Testing the textbook uncertainty estimate for a Coulomb-plus-quadratic potential in three dimensions

(a) A particle in three dimensions has H = −∇² + V with V = r²/4 − 2/r (ħ²/2m = 1). E₀ is its lowest energy. The kinetic energy here is at least (9/4)/⟨r²⟩. Let C be the minimum over s > 0 of F = 9/(4s²) + V(s). Prove or refute the claim E₀ ≥ C.
(b) As in (a), with V = r² − 2/r.
(c) As in (a), with V = 2r² − 2/r.

Bounds, including those on C, are rounded outwards (lower ones down, upper ones up). Gaps and percentages come from the rounded numbers as printed.

(a) The ground state has no node, so work among radial states. Here ∇²ψ = ψ″ + 2ψ′/r, with weight r².

Jensen's inequality would settle it if V were convex in r², but −2/r is concave in it. Here F = s²/4 − 2/s + 9/(4s²), and
  s²(F − 1/5) = s⁴/4 − s²/5 − 2s + 9/4 = (s − 7/5)²(s²/4 + 7s/10 + 81/100) + (23/50)(s − 6/5)² ≥ 0
while F(4/3) = 4/9 − 3/2 + 81/64 = 121/576 < 0.211. So C is at most that, and at least 1/5 = 0.2.

The state ψ = e^(−ar) has ⟨rⁿ⁺¹⟩/⟨rⁿ⟩ = (n + 3)/(2a), and kinetic energy a². So ⟨H⟩ = a² + 3/(4a²) − 2a, which has a minimum near a = 1.32, and a = 4/3 gives E₀ ≤ 16/9 + 27/64 − 8/3 = −269/576 < −0.467. That is less than C, so the claim is false.

A valid lower bound. For real W(r), integrating ‖ψ′ + Wψ‖² by parts gives H = A†A + U, with A = d/dr + W and U = V + div W − W², where div W = W′ + 2W/r (it is enough to treat ψ that vanish near r = 0). As A†A ≥ 0, E₀ ≥ inf U, and a number lies under U if the difference can be written with no negative term. With W = kr + b + a/r, U = (1/4 − k²)r² − 2bkr − 2ak − b² + 3k + (−2ab + 2b − 2)/r + (a − a²)/r², and inf U is largest near a = 0.0184, b = 0.931 and k = 0.284. For W = 9r/32 + 15/16 + 1/(64r),
  div W = 27/32 + 15/(8r) + 1/(64r²) and W² = 81r²/1024 + 135r/256 + 909/1024 + 15/(512r) + 1/(4096r²)
  U = 175r²/1024 − 135r/256 − 45/1024 − 79/(512r) + 63/(4096r²)
  r²(U + 111/200) = 175r⁴/1024 − 135r³/256 + 13083r²/25600 − 79r/512 + 63/4096 = (175/1024)(r² − 54r/35 + 3/10)² + 153r²/89600 + r/256 ≥ 0
so E₀ ≥ −111/200 = −0.555.

So −0.555 ≤ E₀ ≤ −0.467, a gap of 5.3% of the kinetic energy (1.66). Numerically (uncertified) E₀ ≈ −0.5136. On the same scale the lower bound misses it by 2.5%, and the upper by 2.8%. C ≈ 0.2082 lies above the numerical E₀ by 43% of that scale.

(b) Jensen's inequality would settle it if V were convex in r², but −2/r is concave in it. Here F = s² − 2/s + 9/(4s²), and
  s²(F − 37/30) = s⁴ − 37s²/30 − 2s + 9/4 = (s² − 9/8)² + (61/60)(s − 60/61)² + 3/3904 ≥ 0
while F(1) = 1 − 2 + 9/4 = 5/4 = 1.25. So C is at most that, and at least 37/30 > 1.233.

The state ψ = e^(−a²r²/2) has ⟨rⁿ⁺²⟩/⟨rⁿ⟩ = (n + 3)/(2a²) and ⟨r⟩ = 2/(√π·a), and kinetic energy 3a²/2. So ⟨H⟩ = 3a²/2 + 3/(2a²) − 4a/√π, which has a minimum near a = 1.26, and a = 4/3 gives E₀ ≤ 8/3 + 27/32 − 16/(3√π) < 0.502. That is less than C, so the claim is false.

A valid lower bound. With W = br + a, U = (1 − b²)r² − 2abr + 3b − a² + (2a − 2)/r, and inf U is largest near a = 1.00 and b = 0.604. For W = 3r/5 + 1,
  div W = 9/5 + 2/r and W² = 9r²/25 + 6r/5 + 1
  U = 16r²/25 − 6r/5 + 4/5
  U − 19/80 = 16r²/25 − 6r/5 + 9/16 = (16/25)(r − 15/16)² ≥ 0
so E₀ ≥ 19/80 > 0.237.

So 0.237 ≤ E₀ ≤ 0.502, a gap of 11% of the kinetic energy (2.51). Numerically (uncertified) E₀ ≈ 0.3593. On the same scale the lower bound misses it by 4.9%, and the upper by 5.7%. C ≈ 1.2385 lies above the numerical E₀ by 35% of that scale.

(c) Jensen's inequality would settle it if V were convex in r², but −2/r is concave in it. Here F = 2s² − 2/s + 9/(4s²), and
  s²(F − 217/100) = 2s⁴ − 217s²/100 − 2s + 9/4 = 2(s² − 5/6)² + (36/31)(s − 31/36)² + 19s²/9300 ≥ 0
while F(7/8) = 49/32 − 16/7 + 144/49 = 3425/1568 < 2.185. So C is at most that, and at least 217/100 = 2.17.

The state ψ = e^(−a²r²/2) has ⟨rⁿ⁺²⟩/⟨rⁿ⟩ = (n + 3)/(2a²) and ⟨r⟩ = 2/(√π·a), and kinetic energy 3a²/2. So ⟨H⟩ = 3a²/2 + 3/a² − 4a/√π, which has a minimum near a = 1.43, and a = 3/2 gives E₀ ≤ 27/8 + 4/3 − 6/√π = 113/24 − 6/√π < 1.324. That is less than C, so the claim is false.

A valid lower bound. With W = kr + b + a/r, U = (2 − k²)r² − 2bkr − 2ak − b² + 3k + (−2ab + 2b − 2)/r + (a − a²)/r², and inf U is largest near a = 0.0279, b = 0.856 and k = 1.08. For W = 11r/10 + 17/20 + 3/(100r),
  div W = 33/10 + 17/(10r) + 3/(100r²) and W² = 121r²/100 + 187r/100 + 1577/2000 + 51/(1000r) + 9/(10000r²)
  U = 79r²/100 − 187r/100 + 5023/2000 − 351/(1000r) + 291/(10000r²)
  r²(U − 277/250) = 79r⁴/100 − 187r³/100 + 2807r²/2000 − 351r/1000 + 291/10000 = (r − 1)²[(79/100)(r − 29/158)² + 797/632000] + (9/1600)(r − 7/15)² ≥ 0
so E₀ ≥ 277/250 = 1.108.

So 1.108 ≤ E₀ ≤ 1.324, a gap of 6.7% of the kinetic energy (3.21). Numerically (uncertified) E₀ ≈ 1.1875. On the same scale the lower bound misses it by 2.5%, and the upper by 4.3%. C ≈ 2.1753 lies above the numerical E₀ by 31% of that scale.